Moment bounds for two spin-1 ions joined by two ligands at 80°

The cluster has eight orbitals and 12 electrons, with model parameters in eV:
- ions A and B: orbitals d₁ and d₂ at ε = −3.4; U = 5, J = 0.8
- ligands L and M: orbitals x and y at ε = −6; U = 4, J = 1.2
Each atom has Σ εᵢnᵢ + U Σ nᵢ↑nᵢ↓, plus Kanamori's (U − 5J/2)nᵢnⱼ − 2J Sᵢ·Sⱼ + J(c†ᵢ↑c†ᵢ↓cⱼ↓cⱼ↑ + h.c.) for each pair of its orbitals. The hopping −t Σσ (c†ᵢσ cⱼσ + h.c.) has t = 0.51 for A(d₁)–L(x) and A(d₁)–M(x); t = −0.51 for B(d₁)–L(x) and B(d₁)–M(x); t = 0.61 for A(d₁)–L(y), B(d₁)–L(y), A(d₁)–M(y) and B(d₁)–M(y); t = 0.1 for A(d₁)–B(d₁).

E(S) is this finite model's lowest energy with total spin S, measured from −32.4 eV, the rounded minimum without hopping. Do high-degree operators on single atoms or bilinears between atoms give the better lower bound?

Bounds are rounded outwards (lower ones down, upper ones up). Gaps and percentages come from the printed numbers, and those marked ≤ are rounded up.

Writing n(s) for n electrons with spin s, the interacting atoms have these lowest energies at and near their fillings:
- A and B: 1(1/2) at −3.4; 2(0) at −2.6; 2(1) at −4.2; 3(1/2) at 0.8
- L and M: 2(0) at −9.2; 2(1) at −11.6; 3(1/2) at −12; 4(0) at −12

Without hopping, a lowest state has 2(1) on A, 4(0) on L, 4(0) on M and 2(1) on B, at −4.2 − 12 − 12 − 4.2. With it, numerical eigenvectors give E(0) ≤ −0.48204, E(1) ≤ −0.48236 and E(2) ≤ −0.48302. For certified lower bounds we minimize ⟨H⟩ over symmetric moments that make ⟨X†Y⟩ positive semidefinite for X and Y in one list for the whole cluster, in a state annihilated by Σnᵢ − 12, by the total Sᶻ − S and S⁺, and by operators that lead to an impossible sector. The list always has 1, c, c† and the bilinears within each atom.

One route adds the bilinears between atoms, which gives the D, Q and G conditions. The other makes each interacting atom's density matrix positive, and adds the spin-½ parts of its cubic operators c†cc and quintic ones c†c†ccc, with adjoints, in which just one orbital, a hopping one, appears an odd number of times. For example, with A's orbitals numbered in order, the commutator of c₁↑ with that atom's energy is −3.4c₁↑ + 5n₁↓c₁↑ + 2.6n₂↑c₁↑ + 3.4n₂↓c₁↑ − 0.8S⁻₂c₁↓ + 0.8c†₁↓c₂↓c₂↑. Spin dressing adds Sᶻc↑ + S⁻c↓, with an ion's spin and another atom's hopping electron.

constraints | moments for each S | seconds | E(0) ≥ | E(1) ≥ | E(2) ≥ | gap/|E(1)|
atomic density matrices | 111, 225, 225 | 0.4 | −0.608 | −0.5621 | −0.48341 | 17%
those + cubic | 283, 569, 569 | 2.3 | −0.5005 | −0.4958 | −0.48303 | 2.8%
those + cubic + quintic | 679, 1361, 1361 | 14 | −0.4990 | −0.4952 | −0.48303 | 2.7%
DQG | 289, 696, 696 | 2.6 | −0.48236 | −0.48238 | −0.48303 | ≤0.01%
DQG + atomic density matrices | 299, 713, 713 | 7.2 | −0.48236 | −0.48238 | −0.48303 | ≤0.01%
both routes | 811, 1737, 1737 | 40 | −0.48233 | −0.48237 | −0.48303 | ≤0.01%
both + spin dressing | 998, 2137, 2137 | 69 | −0.48207 | −0.48237 | −0.48303 | ≤0.01%

For the triplet, which hopping takes down to −0.482 eV, DQG ends within 0.02 meV, while the atomic route leaves 12.84 meV. The trial states put the triplet 0.66 meV above the quintet, and the table proves at least 0.65 meV. These are some uncertified optimal moments for S = 1, each rounded on its own, where a hop is Σσ (c†c + h.c.).

mean of | first row | with cubic | DQG | last row | trial state, symmetrized
electrons in A(d₁) | 1.000 | 1.026 | 1.043 | 1.043 | 1.043
electrons in A(d₂) | 1.046 | 1.020 | 1.000 | 1.000 | 1.000
electrons in L(x) | 1.969 | 1.980 | 1.982 | 1.982 | 1.982
electrons in L(y) | 1.986 | 1.974 | 1.975 | 1.975 | 1.975
electrons in B(d₁) | 1.000 | 1.026 | 1.043 | 1.043 | 1.043
electrons in B(d₂) | 1.046 | 1.020 | 1.000 | 1.000 | 1.000
spin squared on A | 1.942 | 1.941 | 1.946 | 1.946 | 1.946
spin squared on B | 1.942 | 1.941 | 1.946 | 1.946 | 1.946
hop A(d₁)–L(x) | 0.309 | 0.202 | 0.189 | 0.189 | 0.189
hop A(d₁)–L(y) | 0.117 | 0.221 | 0.217 | 0.217 | 0.217
hop A(d₁)–B(d₁) | 1.049 | 0.099 | 0.041 | 0.041 | 0.041
hop L(x)–B(d₁) | −0.309 | −0.202 | −0.189 | −0.189 | −0.189
spin product of A and B | −0.953 | −0.950 | −0.957 | −0.957 | −0.957

Scaling every hopping changes the comparison as follows, leaving out S = 2 (within 1 meV throughout).

S | factor | E(S) ≤ | with cubic | gap | DQG | gap
0 | 0.25 | −0.031744 | −0.03196 | 0.68% | −0.031781 | 0.12%
0 | 0.5 | −0.12545 | −0.1272 | 1.4% | −0.12551 | 0.048%
0 | 2 | −1.7105 | −1.902 | 11% | −1.7150 | 0.26%
0 | 4 | −7.5040 | −7.618 | 1.5% | −7.5153 | 0.15%
1 | 0.25 | −0.031674 | −0.03193 | 0.81% | −0.031676 | ≤0.01%
1 | 0.5 | −0.12530 | −0.1269 | 1.3% | −0.12532 | ≤0.02%
1 | 2 | −1.71518 | −1.846 | 7.6% | −1.71520 | ≤0.01%
1 | 4 | −6.4064 | −6.657 | 3.9% | −6.4089 | 0.039%